Temple and Schur bounds for Fe₃Mn as a cubane

Sites 1, 3, 4 are Fe³⁺ (s = 5/2); site 2 is Mn³⁺ (s = 2). H = Σ J Sᵢ·Sⱼ over 6 bonds (model values, cm⁻¹):
J = 55 on 1–4
J = 50 on 1–3, 3–4
J = 11 on 2–3
J = 10 on 1–2
J = 9 on 2–4
Bound E(S), the lowest energy of total spin S, and find the ground state's spin.

Bounds are rounded outwards (lower ones down, upper ones up), and the squared elements w and the terms of Schur's sum are rounded up. Errors and differences come from the printed numbers.

With S(…) summing spins, H is H₀ = 55 S₁·S₄ + 50 S(1,4)·S₃ + 10 S(1,3,4)·S₂ plus V = S₂·S₃ − S₂·S₄. If S(1,4) and S(1,3,4) have spins a and b, H₀ has Kambe's levels ε = 2.5 a(a+1) + 20 b(b+1) + 5 S(S+1) − 730. Piece by piece,
  S₂·S₃ ≥ −2×(5/2 + 1) = −7
  −S₂·S₄ ≥ −2×(5/2) = −5
So V ≥ −7 − 5 = −12.

By Weyl, a sector's nth level is at least its nth ε − 12; ρ is this bound for n = 2. Its first Kambe state has ⟨H⟩ = η ≥ E, where each bond of V adds J × projection factors × the dot product of the groups it joins. V's squared elements w to other states follow from 6j symbols, and only nonzero ones are listed. Temple gives E ≥ η − Σw/(ρ − η) if η < ρ. The Schur complement gives E ≥ L if L < ρ and Σ w/(ε − 12 − L) ≤ η − L.

S = 3/2, 17 multiplets: (a, b) = (2, 1/2) at ε = −681.25, (3, 1/2) at −666.25, (1, 3/2) at −631.25, (2, 3/2) at −621.25, …
  η = −681.25 + 1×(7/3)×(−3/2) − 1×(−2/3)×(−3/2) = −685.75, and ρ = −678.25.
  To (3, 1/2) at −666.25: w = 27/4 = 6.75
  To (1, 3/2) at −631.25: w = 24/5 = 4.8
  To (2, 3/2) at −621.25: w = (2×1 + 1)²×7/4 = 15.75
  To (3, 3/2) at −606.25: w = 27/10 = 2.7
  Temple: E ≥ −685.75 − 30/7.5 ≥ −689.750.
  Schur: L = −686.967 works, as 6.75/8.717 + 4.8/43.717 + 15.75/53.717 + 2.7/68.717 ≤ 0.7744 + 0.1098 + 0.2933 + 0.0393 = 1.2168 ≤ 1.217.

S = 1/2, 10 multiplets: (a, b) = (1, 3/2) at ε = −646.25, (2, 3/2) at −636.25, (3, 3/2) at −621.25, (4, 3/2) at −601.25, …
  η = −646.25 + 1×(7/5)×(−9/2) − 1×(−1/5)×(−9/2) = −653.45, and ρ = −648.25.
  To (2, 3/2) at −636.25: w = 1512/125 = 12.096
  To (0, 5/2) at −551.25: w < 1.167
  To (1, 5/2) at −546.25: w = (2×1 + 1)²×7/50 = 1.26
  To (2, 5/2) at −536.25: w < 0.5974
  Temple: E ≥ −653.45 − 15.1204/5.2 ≥ −656.358.
  Schur: L = −655.218 works, as 12.096/6.968 + 1.167/91.968 + 1.26/96.968 + 0.5974/106.968 ≤ 1.736 + 0.0127 + 0.013 + 0.0056 = 1.7673 ≤ 1.768.

S = 5/2, 21 multiplets: (a, b) = (2, 1/2) at ε = −656.25, (3, 1/2) at −641.25, (1, 3/2) at −606.25, (2, 3/2) at −596.25, …
  η = −656.25 + 1×(7/3) − 1×(−2/3) = −653.25, and ρ = −653.25.
  To (3, 1/2) at −641.25: w = 3
  To (1, 3/2) at −606.25: w < 7.467
  To (2, 3/2) at −596.25: w = (2×1 + 1)²×49/18 = 24.5
  To (3, 3/2) at −581.25: w = 21/5 = 4.2
  Temple fails, as η ≥ ρ.
  Schur: L = −655.421 works, as 3/2.171 + 7.467/37.171 + 24.5/47.171 + 4.2/62.171 ≤ 1.3819 + 0.2009 + 0.5194 + 0.0676 = 2.1698 ≤ 2.171.

Diagonalization certifies −686.40961 ≤ E(3/2) ≤ −686.40960. Errors from that upper end, relative to η − E ≈ −685.75 + 686.4096 = 0.6596, with Schur and Ritz keeping the lowest Kambe states exactly:
  Weyl: ≥ −693.25 (1037%)
  Temple: ≥ −689.750 (506%)
  1 state: ≥ −686.967 (85%), ≤ −685.75 (100%)
  2 states: ≥ −686.483 (11%), ≤ −686.028 (58%)
  3 states: ≥ −686.454 (6.7%), ≤ −686.122 (44%)
  5 states: ≥ −686.40978 (0.027%), ≤ −686.4083 (0.20%)
  9 states: ≥ −686.40963 (<0.01%), ≤ −686.40932 (0.042%)
Second-order perturbation theory, −685.75 − 6.75/15 − 4.8/50 − 15.75/60 − 2.7/75 ≈ −686.595, is too low by 28% of η − E.

For other spins Weyl gives E(7/2) ≥ −583.25 from (1, 3/2), E(9/2) ≥ −443.25 from (0, 5/2), E(11/2) ≥ −243.25 from (1, 7/2), and no less for the rest. So S = 3/2 is lowest, by between −655.421 + 686.4096 = 30.9886 and −653.45 + 686.40961 = 32.95961 cm⁻¹.